Ising network of five spins with a mode that reaches two spins

With Pauli matrices X, Y, Z, and no cut-off on the quanta, whose energy is the unit,
H = h + a†a + gV(a + a†), g = 0.6,
h = X₁ + X₂ + X₃ + X₄ + X₅ + Z₁Z₂ + Z₁Z₅ + Z₂Z₃ + Z₂Z₄ + Z₂Z₅ + Z₃Z₄ + Z₃Z₅ + Z₄Z₅,
V = Z₁ + Z₄.
Enclose the lowest energy E.

Bounds are rounded outwards (lower ones down, upper ones up). Gaps come from the printed numbers.

h has the lowest level −6.180. With |A|² = A†A, dropping |a + gV|² leaves h − 0.36V² ≥ −7.248, where
V² = 2 + 2Z₁Z₄.
The bound ignores the commutators
C = [h, V] = −2i(Y₁ + Y₄),
D = [V, C] = −4(X₁ + X₄),
C†C = 8 + 8Y₁Y₄.

Eigenstates have ⟨[H, Va]⟩ = ⟨(C − V)a − gV²⟩ = 0. Adding cg times this and its adjoint turns the square into |a + g(1 − c)V − gcC|², and leaves h − g²[(1 + c²)V² − c(1 − c)D + c²C†C]. Its lowest level, a lower bound on E for any c, is at least −7.167 at c = 0.05, −7.114 at 0.1, −7.091 at 0.15, −7.096 at 0.2 and −7.130 at 0.25 (near the best of eleven values tried, 8 ms in all). For c = 0.15 the operator is
h − 0.3681V² + 0.0459D − 0.0081C†C = −0.801 + 0.8164(X₁ + X₄) + X₂ + X₃ + X₅ + Z₁Z₂ + Z₁Z₅ + Z₂Z₃ + Z₂Z₄ + Z₂Z₅ + Z₃Z₄ + Z₃Z₅ + Z₄Z₅ − 0.0648Y₁Y₄ − 0.7362Z₁Z₄.

The adiabatic bound works with the coordinate q = (a + a†)/2 instead. The zero-point energy of an oscillator of frequency κ gives a†a ≥ (1 − κ²)q² − (1 − κ)/2, and what is left can be minimized at each q. The lowest level of h + 1.2qV is concave in q, so it lies above its chords, and its slope is at most 2.4 in size. At q = 0, ±0.2, …, ±1.4 it is at least −6.181, −6.33, −6.649, −7.03, −7.44, −7.868, −8.306, −8.753. With κ = 0.2 the worst piece is −5.678 − 2.19q + 0.96q² − 0.4, at q ≈ 1.141, so E ≥ −7.327. A finer and wider grid gives −7.326 at κ = 0.2, and a coherent state at q = 1.1 gives E ≤ −6.875.

Ritz gives −6.597 with 1 quantum, −6.788 with 2, −6.921 with 4 and −6.940927 with 8. From below, E ≥ x if every 32×32 pivot Fₙ = h + n − x − (n + 1)g²VFₙ₊₁⁻¹V is positive, where a completed square shows Fₙ ≥ n/2 for large n. With that and Ritz at 20 quanta, E is in [−6.9409685, −6.9409684] (40 ms). Relative to the shift from h's level (≈ 0.761) the gaps are 40% (square), 20% (commutator) and 51% (adiabatic).

uncertified means | h | V² | D | C†C
lowest level at c = 0 | −6.08 | 3.24 | 5.35 | 5.95
at c = 0.15 | −6.00 | 3.41 | 4.72 | 5.93
Ritz state, with ⟨a†a⟩ ≈ 0.98 | −5.77 | 3.52 | 3.70 | 7.77

As g varies, with the lower bounds on the left:
g | square | commutator (c) | adiabatic (κ) | E | coherent state
0.15 | −6.240 | −6.226 (0.2) | −6.248 (0.88) | [−6.211, −6.210] | −6.180
0.3 | −6.426 | −6.371 (0.2) | −6.448 (0.6) | [−6.314, −6.313] | −6.181
0.45 | −6.754 | −6.645 (0.2) | −6.796 (0.35) | [−6.530, −6.529] | −6.392
0.6 | −7.248 | −7.091 (0.15) | −7.326 (0.2) | [−6.941, −6.940] | −6.875
0.9 | −8.804 | −8.625 (0.1) | −8.991 (0.1) | [−8.521, −8.520] | −8.506
1.2 | −11.157 | −11.024 (0.05) | −11.436 (0.05) | [−10.952, −10.951] | −10.945